Ground-state bootstrap of an anharmonic well in a magnetic field

A spinless particle of unit mass and charge moves in ℝ², with ħ = 1, in a uniform field B = 4 across the plane. H = ½(p − A)² + V, with A = ½B(−y, x) and
  V = −2(x² + y²) + 0.1(x² + y²)² + 0.5x²y² + 0.5(x² + y²)³ − x².
Bound the ground energy E₀ on both sides.

Bounds, including those on V and trial energies, are rounded outwards (lower ones down, upper ones up). Widths, growth factors and percentages come from the printed numbers, and keep two significant digits.

Expanded,
  H = 0.5p_x² + 0.5p_y² − 2xp_y + 2yp_x + 0.5x⁶ + 1.5x⁴y² + 1.5x²y⁴ + 0.5y⁶ + 0.1x⁴ + 0.7x²y² + 0.1y⁴ − x².
Means are averaged over the symmetries (x, y) → (−x, −y); y → −y with complex conjugation. The equations of motion are
  i[H, x] = p_x + 2y
  i[H, y] = p_y − 2x
  i[H, p_x] = 2p_y − 3x⁵ − 6x³y² − 3xy⁴ − 0.4x³ − 1.4xy² + 2x
  i[H, p_y] = −2p_x − 3x⁴y − 6x²y³ − 3y⁵ − 1.4x²y − 0.4y³
and stationarity gives
  O = xy: ⟨xp_y⟩ + ⟨yp_x⟩ − 2⟨x²⟩ + 2⟨y²⟩ = 0
  O = xp_x: ⟨p_x²⟩ + 2⟨xp_y⟩ + 2⟨yp_x⟩ − 3⟨x⁶⟩ − 6⟨x⁴y²⟩ − 3⟨x²y⁴⟩ − 0.4⟨x⁴⟩ − 1.4⟨x²y²⟩ + 2⟨x²⟩ = 0
  O = yp_y: ⟨p_y²⟩ − 2⟨xp_y⟩ − 2⟨yp_x⟩ − 3⟨x⁴y²⟩ − 6⟨x²y⁴⟩ − 3⟨y⁶⟩ − 1.4⟨x²y²⟩ − 0.4⟨y⁴⟩ = 0
No operator lowers the ground energy, so ⟨O†[H, O]⟩ ≥ 0:
  O = x − iy: −⟨xp_y⟩ + ⟨yp_x⟩ + 2⟨x²⟩ + 2⟨y²⟩ + 1 ≥ 0
  O = p_x + ip_y: −2⟨p_x²⟩ − 2⟨p_y²⟩ + 3⟨x⁵p_y⟩ − 3⟨x⁴yp_x⟩ + 6⟨x³y²p_y⟩ − 6⟨x²y³p_x⟩ + 3⟨xy⁴p_y⟩ − 3⟨y⁵p_x⟩ + 0.4⟨x³p_y⟩ − 1.4⟨x²yp_x⟩ + 1.4⟨xy²p_y⟩ − 0.4⟨y³p_x⟩ − 2⟨xp_y⟩ + 9⟨x⁴⟩ + 18⟨x²y²⟩ + 9⟨y⁴⟩ + 1.3⟨x²⟩ + 1.3⟨y²⟩ − 1 ≥ 0
  O = p_x − ip_y: 2⟨p_x²⟩ + 2⟨p_y²⟩ − 3⟨x⁵p_y⟩ + 3⟨x⁴yp_x⟩ − 6⟨x³y²p_y⟩ + 6⟨x²y³p_x⟩ − 3⟨xy⁴p_y⟩ + 3⟨y⁵p_x⟩ − 0.4⟨x³p_y⟩ + 1.4⟨x²yp_x⟩ − 1.4⟨xy²p_y⟩ + 0.4⟨y³p_x⟩ + 2⟨xp_y⟩ + 9⟨x⁴⟩ + 18⟨x²y²⟩ + 9⟨y⁴⟩ + 1.3⟨x²⟩ + 1.3⟨y²⟩ − 1 ≥ 0
  O = p_x − ix: −⟨p_x²⟩ + 2⟨xp_y⟩ − 2⟨yp_x⟩ − 3⟨x⁶⟩ − 6⟨x⁴y²⟩ − 3⟨x²y⁴⟩ + 7.1⟨x⁴⟩ + 7.6⟨x²y²⟩ + 1.5⟨y⁴⟩ + 2.6⟨x²⟩ + 0.7⟨y²⟩ − 0.5 ≥ 0
  O = p_y − iy: −⟨p_y²⟩ + 2⟨xp_y⟩ − 2⟨yp_x⟩ − 3⟨x⁴y²⟩ − 6⟨x²y⁴⟩ − 3⟨y⁶⟩ + 1.5⟨x⁴⟩ + 7.6⟨x²y²⟩ + 7.1⟨y⁴⟩ + 0.7⟨x²⟩ + 0.6⟨y²⟩ + 0.5 ≥ 0
Products of x and p are Weyl-ordered.

The lowest Landau level and V ≥ −2.638, which a sum of squares proves, give E₀ ≥ −0.638. With mixed moments, H equals 0.3 + Σ v†Gv, where the positive pivots of G's Gaussian elimination show that it is a sum of squares:
  v = (y², x², 1), G = [0.404, 0.512, −0.563; 0.512, 0.674, −0.737; −0.563, −0.737, 0.817], pivots ≈ 0.40, 0.025, 0.010
    v†Gv = 0.674x⁴ + 1.024x²y² + 0.404y⁴ − 1.474x² − 1.126y² + 0.817
  v = (p_y, ip_x, iy³, ix²y, x³, iy, x), G = [0.5, −0.346, −0.318, −0.619, 0, −0.629, −1; −0.346, 0.5, 0, 0, 0.359, 1, 0.488; −0.318, 0, 0.5, 0.75, −0.305, −0.152, 0.811; −0.619, 0, 0.75, 1.5, −0.592, −0.162, 1.58; 0, 0.359, −0.305, −0.592, 0.5, 0.78, −0.287; −0.629, 1, −0.152, −0.162, 0.78, 2.08, 0.813; −1, 0.488, 0.811, 1.58, −0.287, 0.813, 2.17], pivots ≈ 0.50, 0.26, 0.11, 0.029, 0.0052, 0.0056, 0.0020
    v†Gv = 0.5p_x² + 0.5p_y² − 2xp_y + 2yp_x + 0.5x⁶ + 1.5x⁴y² + 1.5x²y⁴ + 0.5y⁶ − 0.574x⁴ − 0.324x²y² − 0.304y⁴ + 0.474x² + 1.126y² − 1.117
So E₀ ≥ 0.3.

By themselves, squares O†O with O above weight 3 add nothing, since their leading terms can't cancel. They count in the rows that impose both ⟨O†O⟩ ≥ 0 and ⟨O†[H, O]⟩ ≥ 0. The weights are 1 for x and y and 3 for each momentum. The table has the least and greatest ⟨H⟩ that the constraints allow, for all O up to a weight, from exactly checked semidefinite duals. The width between them is relative to E₀ − min V ≈ 3.42.

constraints | free moments | lower | upper | width | seconds
squares only | 17 | 0.32 | none | — | 0.02
both, weight 3 | 17 | 0.32 | 1.38 | 0.31 | 0.06
both, weight 4 | 30 | 0.743 | 1.14 | 0.12 | 0.1
both, weight 5 | 46 | 0.7758 | 0.98 | 0.060 | 0.3
both, weight 6 | 63 | 0.782244 | 0.91 | 0.037 | 1
both, weight 7 | 87 | 0.78228308 | 0.826 | 0.013 | 4
both, weight 8 | 117 | 0.78228314 | 0.816 | 0.0099 | 11
both, weight 9 | 147 | 0.78228314 | 0.78228315 | 2.9×10⁻⁹ | 45

A trial state with 46 oscillator states a mode gives E₀ ≤ 0.78228315. With constraints left out at weight 7, each bound's distance from the opposite end of the best interval, [0.78228314, 0.78228315], grows by the factor in brackets:

restriction | lower | upper
momenta appear in no product | 0.64 (×2.0×10⁶) | 1.22 (×10)
no product of two momenta | 0.78193 (×5000) | 0.92 (×3.2)
no O above weight 3 mixes variables | 0.757 (×3.6×10⁵) | 1.04 (×5.9)
⟨O†[H, O]⟩ ≥ 0 only to weight 6, stationarity kept | 0.7822819 (×18) | 0.850 (×1.5)
⟨O†O⟩ only to weight 6 | 0.78228251 (×9.1) | 0.838 (×1.3)

With ⟨H⟩ at most the trial state's energy, the constraints bound other means, beside uncertified values.

mean of | certified at weight 7 | an optimum with squares only
L = xp_y − yp_x | [1.18312, 1.18314] | 1.61
x² + y² | [0.95246, 0.95247] | 1.15
x² − y² | [0.37955, 0.37956] | 0.67
(x² + y²)² | [1.23211, 1.23213] | 1.33

The trial states (x + iy)ᵐ exp(−(x² + y²)/4v) have energies
  m = 0: 0.25/v − v + 1.3v² + 24v³ ≤ 1.207 at v = 0.25
  m = 1: 0.5/v − 2 − 2v + 3.9v² + 96v³ ≤ 1.022 at v = 0.21
  m = 2: 0.75/v − 4 − 3v + 7.8v² + 240v³ ≤ 1.280 at v = 0.18
At B = 0, weight 7 and a trial state put the ground energy in [−0.287263, −0.287262], so the diamagnetic shift is in [1.06954514, 1.06954615]. Keeping the zero-field state adds B²⟨x² + y²⟩/8 ≈ 1.704, which is 59% above the shift's upper bound. In other fields, at weight 7:

B | E₀ | ⟨xp_y − yp_x⟩
2 | [0.090634, 0.090635] | [0.0836, 0.0837]
6 | [1.549, 1.572] | [2.17, 2.45]
8 | [2.367, 2.380] | [3.41, 3.53]